Nine strictly correlated electrons in a dome-shaped cloud

In continuous three-dimensional space, nine electrons have a density ρ ∝ (1 − r²/4) for r < 2. Pairs at distance d repel with w = 1/d. V is the least mean repulsion of any plan, a joint distribution of the 9 positions with density ρ.

Bounds on V are rounded outwards (lower ones down, upper ones up), and percentages come from the printed numbers unless stated otherwise. Each ⟨1/r⟩_k is rounded up.

A simple plan puts electron k in the k-th concentric shell of unit charge, in a random direction. By Newton's theorem it sees the inner ones as central charges, so V ≤ Σ(k − 1)⟨1/r⟩_k ≤ 1·1.20 + 2·0.987 + 3·0.864 + 4·0.779 + 5·0.712 + 6·0.656 + 7·0.605 + 8·0.550 ≤ 25.1.

Upper bounds. The mean number N(r) within r is 1, 2, … at r = 0.728, 0.935, 1.09, 1.22, 1.35, 1.47, 1.59, 1.73. Cut ρ into 1800 thin shells of equal weight, deal them into 200 equally likely configurations, optimize each one's angles and rotate it at random. Placing electrons at N(r) = t, 1 + t, 2 + t, … for 0 < t < 1 gives V ≤ 20.4913, the zigzag t, 2 − t, 2 + t, 4 − t, 4 + t, … gives 20.4497, and annealing the deal gives 20.4382 (6 s).

Lower bounds. Suppose w ≥ g = u(r) + u(r′) + Σ_{l≤L} K_l(r, r′) P_l(cos θ) at all radii and mutual angles θ, where each kernel K_l is positive semidefinite. Summed over all pairs and self-pairs, its term is a sum of squared multipole moments, which average at least those of ρ (zero for l > 0). So V ≥ 8∫ρu + ½∬ρρK₀ − ½Σ∫ρK_l(r, r). A semidefinite program finds g in 18 radial splines, and interval arithmetic checks it everywhere, lowering it slightly where needed. Gaps to the best plan are relative to its repulsion:
L | unknowns | V ≥ | gap | time | g at r = r′ = 1.3
0 | 171 | 15.1134 | 26% | 5 s | 0.385
1 | 342 | 19.5240 | 4.5% | 6 s | 0.541 + 0.225 cos θ
2 | 513 | 20.2502 | 0.92% | 7 s | 0.589 + 0.297 cos θ + 0.093 P₂
3 | 684 | 20.4115 | 0.13% | 9 s | 0.617 + 0.347 cos θ + 0.151 P₂ + 0.041 P₃
4 | 855 | no gain | 0.13% | 10 s | 0.616 + 0.347 cos θ + 0.151 P₂ + 0.041 P₃
Terms of g under 0.0005 in size are left out.

So 20.4115 ≤ V ≤ 20.4382. What follows is uncertified. In the best plan, multipole fluctuations account for 2% of the unrounded gap (l = 1), 19% (l = 2) and 6% (l = 3). The rest is any other l, w − g on the plan's pairs, and discretization.

The bound's derivative approximates the Kantorovich potential v = δV/δρ; a trap −v would balance the repulsion. The last three columns are averages over the best plan, for an electron at r and for the count within r:
r | N(r) | ρ | v − v(1.9) | r² × outward force | distance to nearest neighbour | count's variance
0.42 | 0.20 | 0.64 | 2.59 | 0.19 | 1.3 | 0.16
0.61 | 0.60 | 0.61 | 2.36 | 0.56 | 1.3 | 0.24
0.84 | 1.49 | 0.55 | 1.97 | 1.32 | 1.3 | 0.29
0.99 | 2.33 | 0.51 | 1.68 | 1.92 | 1.3 | 0.66
1.1 | 3.06 | 0.47 | 1.47 | 2.43 | 1.3 | 0.54
1.2 | 3.81 | 0.43 | 1.27 | 2.88 | 1.3 | 0.62
1.3 | 4.61 | 0.39 | 1.07 | 3.32 | 1.4 | 0.43
1.4 | 5.45 | 0.34 | 0.874 | 3.75 | 1.4 | 0.60
1.5 | 6.29 | 0.29 | 0.685 | 4.16 | 1.4 | 0.67
1.7 | 7.83 | 0.19 | 0.327 | 4.91 | 1.4 | 0.71
1.8 | 8.43 | 0.13 | 0.161 | 5.22 | 1.5 | 0.26
1.9 | 8.84 | 0.065 | 0 | 5.49 | 1.5 | 0.13

How closely the rounded series for g follow w at r = r′ = 1.3:
θ | w | L = 1 | L = 2 | L = 4
15° | 2.947 | 0.758 | 0.960 | 1.120
30° | 1.486 | 0.736 | 0.904 | 1.024
45° | 1.005 | 0.700 | 0.822 | 0.892
60° | 0.769 | 0.654 | 0.726 | 0.753
75° | 0.632 | 0.599 | 0.629 | 0.631
90° | 0.544 | 0.541 | 0.543 | 0.541
105° | 0.485 | 0.483 | 0.475 | 0.480
120° | 0.444 | 0.429 | 0.429 | 0.442
150° | 0.398 | 0.346 | 0.390 | 0.397
180° | 0.385 | 0.316 | 0.385 | 0.379

Each program's dual is a relaxed pair distribution. In any plan 9 + 2⟨Σ_{i<j} P_l(cos θ)⟩ is a mean square, but these distributions need to keep it nonnegative only for l ≤ L:
l | L = 1 | L = 2 | L = 4 | plan
1 | 0.1 | 0.2 | 0.2 | 0.2
2 | −24 | 0.3 | 0.6 | 0.4
3 | 21 | −17 | 0.4 | 0.4
4 | 29 | 40 | 9 | 8
5 | −4 | 2.8 | 21 | 21
6 | −3 | 17 | 11 | 8

Some of the plan's configurations, as radii and angles from the outermost, with their repulsion before rounding:
1.5 at 0°, 1.5 at 78°, 1.4 at 74°, 1.4 at 119°, 1.3 at 77°, 1.3 at 141°, 1.1 at 79°, 1.1 at 144°, 0.33 at 52°: repulsion 20.7
1.8 at 0°, 1.7 at 90°, 1.5 at 136°, 1.5 at 81°, 1.2 at 117°, 1.2 at 70°, 1.0 at 79°, 0.94 at 151°, 0.48 at 40°: repulsion 20.5
1.9 at 0°, 1.6 at 96°, 1.6 at 136°, 1.5 at 87°, 1.2 at 110°, 1.1 at 69°, 1.0 at 79°, 0.82 at 157°, 0.57 at 37°: repulsion 20.3
1.8 at 0°, 1.7 at 102°, 1.6 at 131°, 1.4 at 82°, 1.3 at 119°, 1.1 at 71°, 0.93 at 72°, 0.80 at 157°, 0.64 at 48°: repulsion 20.3
1.8 at 0°, 1.8 at 105°, 1.7 at 129°, 1.4 at 80°, 1.3 at 123°, 1.1 at 72°, 0.87 at 68°, 0.78 at 155°, 0.70 at 53°: repulsion 20.3